Delsarte–Yudin bounds for 20 particles on the sphere S⁴ with the soft-core repulsion 1/(1 + r³)

N = 20 classical particles lie on the unit sphere in ℝ⁵, and r is the chord between two. The energy E sums 1/(1 + r³) over all 190 pairs, and E₀ is its minimum. Particles may coincide.

Bounds, including those on the energy's second difference in N, are rounded outwards (lower ones down, upper ones up). Gaps and the slack on the trial come from the printed bounds.

Write 1/(1 + r³) as f(t), with t = x·y = 1 − r²/2. The zonal polynomials of S⁴ are P₁ = t, P₂ = (5t² − 1)/4, P₃ = (7t³ − 3t)/4, P₄ = (21t⁴ − 14t² + 1)/8, P₅ = (33t⁵ − 30t³ + 5t)/8, … By the addition theorem, each structure factor S_k = 1 + (1/10) Σ_pairs P_k(t) is a sum of squares. For h = Σ c_k P_k,
E = 200 c₀ − 10 h(1) + Σ_pairs (f − h) + 10 Σ_(k≥1) c_k S_k,
so E₀ ≥ 200 c₀ − 10 h(1) if h ≤ f and c₁, c₂, … ≥ 0. Numerically f = 0.320 + 0.374 P₁ + 0.250 P₂ + 0.110 P₃ + 0.0215 P₄ − 0.0150 P₅ − 0.0215 P₆ − 0.0166 P₇ + … The negative P₅ term rules out h = f.

Linear programs find h, and interval arithmetic proves h ≤ f. The dual optimum (uncertified) gives a particle w partners at each contact point t, and its first negative S_k shows the least degree worth trying next.
degree | t (w) with w ≥ 0.01 | f(t) | lower bound | next S_k ≤ −0.002 (k ≤ 20) | seconds
1 | −0.053 (19) | 0.247 | 46.85 | S₂ = −3.7 | 0.05
2 | −1 (2.8), 0.111 (16.2) | 0.111, 0.297 | 51.17 | S₃ = −3.1 | 0.05
3 | −0.547 (7.4), 0.261 (11.6) | 0.155, 0.358 | 53.0168 | S₇ = −0.24 | 0.04
7 | −0.597 (4.8), −0.408 (2.9), 0.268 (11.3) | 0.149, 0.175, 0.361 | 53.0417 | – | 0.05

The best of 300 descents has, numerically, 2 kinds of site (10 + 10). Its pairs lie at t = −2/3 (×15), −0.560 (×20), −0.469 (×40), 1/6 (×30), 0.172 (×5), 0.267 (×20), 0.313 (×60), where f = 0.1411, 0.1535, 0.1657, 0.3173, 0.3194, 0.3606, 0.3828 (at the unrounded t). Its S_k start 0, 0.0015, 0.051, 0.11, 2.5, 1.6, 0.044. Its verified energy gives 53.0417 ≤ E₀ ≤ 53.1118. Random positions average 60.767, so the correlation energy (the amount that the upper bound saves) is 7.655. Relative to the correlation energy, the gap is 82% at degree 1, 25% at 2, 1.2% at 3 and 0.92% at 7.

A short certificate is exactly
h = 0.31382 + 0.3548 P₁ + 0.2139 P₂ + 0.0794 P₃ + 0.0108 P₇,
with h ≤ f proved on 19 subintervals. It has h(1) = 0.97272 against f(1) = 1, so E₀ ≥ 53.0368. Its slack on the trial is 0.0750. From unrounded values, the S_k supply 64.7% of that, including S₂ (4.3%), S₃ (54.1%) and S₇ (6.3%). The table shares out the rest, assigning the trial's pairs to the nearest local minimum of f − h.
t | P₁, P₂, P₃, P₇ | f | h | pairs | share of slack
−0.601 | −0.601, 0.202, 0.071, −0.067 | 0.14860 | 0.14859 | 35 | 2.1%
−0.419 | −0.419, −0.031, 0.186, −0.037 | 0.17298 | 0.17296 | 40 | 1.4%
0.267 | 0.267, −0.161, −0.167, −0.052 | 0.36036 | 0.36032 | 115 | 31.8%
1 | 1, 1, 1, 1 | 1.00000 | 0.97272 | 0 | 0%

The same h gives E₀ ≥ 0.15691N² − 0.48636N for every N.
N | lower | upper
18 | 42.084 | 42.196
19 | 47.403 | 47.514
20 | 53.0368 | 53.1118
21 | 58.9837 | 59.0220
22 | 65.244 | 65.372
With the best bounds for 20, this puts E₀(21) − 2E₀(20) + E₀(19) between 0.16 and 0.46.